Delsarte–Yudin bounds for 17 axes on ℝP² with the Coulomb repulsion 1/r

N = 17 undirected axes in ℝ³ act as classical particles. Two at an angle θ have the distance r = sin θ. The energy E sums 1/r over all 136 pairs, and E₀ is its minimum.

Bounds are rounded outwards (lower ones down, upper ones up). Gaps come from the printed bounds, and shares of the gap are rounded so that they add up.

With t = cos²θ, a pair has f(t) = 1/(1 − t)^(1/2). The zonal polynomials of ℝP² are P₁ = (3t − 1)/2, P₂ = (35t² − 30t + 3)/8, P₃ = (231t³ − 315t² + 105t − 5)/16, P₄ = (6435t⁴ − 12012t³ + 6930t² − 1260t + 35)/128, P₅ = (46189t⁵ − 109395t⁴ + 90090t³ − 30030t² + 3465t − 63)/256, … By the addition theorem, each structure factor S_k = 1 + (2/17) Σ_pairs P_k(t) is a sum of squares. For h = Σ c_k P_k,
E = 144.5 c₀ − 8.5 h(1) + Σ_pairs (f − h) + 8.5 Σ_(k≥1) c_k S_k,
so E₀ ≥ 144.5 c₀ − 8.5 h(1) if h ≤ f and c₁, c₂, … ≥ 0.

Where should h touch f? The uniform moments are ⟨t^j⟩ = 1/3, 1/5, 1/7, 1/9, 1/11, … If S₁ to S_m vanished, a particle's 16 partners would have Σ t^j = 17⟨t^j⟩ − 1 = 14/3, 12/5, 10/7, 8/9, 6/11, … up to j = m. Rule m, the Gauss or Radau quadrature for these sums, puts w partners at each root t of a polynomial. As f's derivatives are nonnegative, its Hermite interpolant there is an h ≤ f. Each has c_k ≥ 0, and proves E₀ ≥ 8.5 Σ w f. The last column is the rule's own 1 + Σ w P_(m+1)(t), which no real configuration can make negative. All entries are calculated from the unrounded t and w.
m | polynomial | t (w) | f(t) | lower bound | S_(m+1)
1 | 24t − 7 | 7/24 (16) | 1.188 | 161.5 | −4.5
2 | t(35t − 18) | 0 (6.93), 18/35 (9.07) | 1.000, 1.435 | 169.54 | −2.8
3 | 385t² − 270t + 21 | 0.089 (9.8), 0.612 (6.2) | 1.048, 1.606 | 171.886 | −0.90
4 | t(441t² − 350t + 45) | 0 (3.22), 0.161 (7.24), 0.632 (5.53) | 1.000, 1.092, 1.649 | 172.181 | 2.6
At m = 5, 231t³ − 105t + 10 has a root outside (0, 1). Rule 4 has S₆ = 3.3, S₇ = −2.3, S₈ = 1.7, S₉ = 0.46, S₁₀ = 2.0.

For an explicit h of degree 4, round the nodes to 0, 0.15, 0.15, 0.65, 0.65 (doubled where h is tangent). Calculated unrounded and shown to 5 decimals, f's divided differences are
order 0: 1, 1.08465, 1.08465, 1.69031, 1.69031
order 1: 0.56435, 0.63803, 1.21131, 2.41473
order 2: 0.49121, 1.14656, 2.40683
order 3: 1.00823, 2.52053
order 4: 2.32662
h = 1 + 0.56435t + 0.49121t(t − 0.15) + 1.00823t(t − 0.15)² + 2.32662t(t − 0.15)²(t − 0.65)
= 1 + 0.47932t + 0.69478t² − 1.20206t³ + 2.32662t⁴
= 1.38552 + 1.08421 P₁ + 0.5651 P₂ + 0.21756 P₃ + 0.04628 P₄.
Here f − h = t(t − 0.15)²(t − 0.65)² f⁽⁵⁾(ξ)/120 ≥ 0, h(1) = 3.29867 and E₀ ≥ 172.16.

Rule 4 violates S₇ ≥ 0. Linear programs go further, with h ≤ f proved in interval arithmetic.
degree | k > 4 held at S_k ≈ 0 | nearest shells t (w) with w ≥ 0.01, uncertified | lower bound | next S_k ≤ −0.002 (k ≤ 18) | seconds
7 | 7 | 0.033 (5.38), 0.203 (5.22), 0.636 (5.39) | 172.208 | S₈ = −1.1 | 0.03
8 | 7, 8 | 0.09 (5.8), 0.265 (2.95), 0.638 (5.27) | 172.223 | S₁₁ = −0.21 | 0.03
11 | 7, 8, 11 | 0.093 (5.73), 0.267 (2.88), 0.638 (5.27) | 172.224 | – | 0.04

The best of 1000 numerical descents has, numerically, the point group D4h, 5 kinds of site (4 + 4 + 4 + 4 + 1) and the Delaunay coordinations 4 (×1), 5 (×4), 6 (×12), with t from 0 to 0.694. Its verified energy gives 172.224 ≤ E₀ ≤ 172.354. Random positions average 213.63, so the correlation energy (the amount that the upper bound saves) is 41.28. Relative to the correlation energy, the gap is 26% at degree 1, 6.8% at 2, 1.1% at 3, 0.42% at 4, 0.35% at 7, 0.32% at 8 and 0.31% at 11.

Of the remaining gap of 0.130, Σ (f − h) supplies 45.4% (all shares are uncertified, and from unrounded values). Here the trial's pairs are assigned to the relaxed optimum's nearest shell in t:
r | partners, relaxed | partners, trial | share of gap
0.602 | 5.27 | 5.65 | 44.1%
0.856 | 2.88 | 2.59 | 1.0%
0.952 | 5.73 | 5.18 | 0.2%
0.999 | 2.12 | 2.59 | 0.1%
The S_k supply 54.6%. Forbidding P_k at degree 11 adds the last column to the relative gap. A 0 means zero within the solvers' tolerance.
k | c_k | relaxed S_k | trial S_k | share of gap | loss
1 | 1.08 | 0 | 3.6×10⁻⁷ | under 0.1% | 79%
2 | 0.556 | 0 | 0.0027 | 9.8% | 22%
3 | 0.214 | 0 | 0.010 | 14.5% | 5.4%
4 | 0.0483 | 0 | 0.043 | 13.6% | 0.75%
5 | 0 | 2.9 | 3.1 | 0% | 0
6 | 0 | 1.9 | 1.2 | 0% | 0
7 | 0.00409 | 0 | 0.46 | 12.4% | 0.10%
8 | 0.00215 | 0 | 0.24 | 3.4% | 0.038%
9 | 0 | 0.46 | 0.98 | 0% | 0
10 | 0 | 3.5 | 1.8 | 0% | 0
11 | 0.000141 | 0 | 1.0 | 0.9% | 0.00057%

No slack term can exceed the gap, so a ground state has every r ≥ 0.41 (by interval bounds on the last f − h; the trial's least is 0.553) and S₁ ≤ 0.130/(8.5c₁) ≤ 0.015.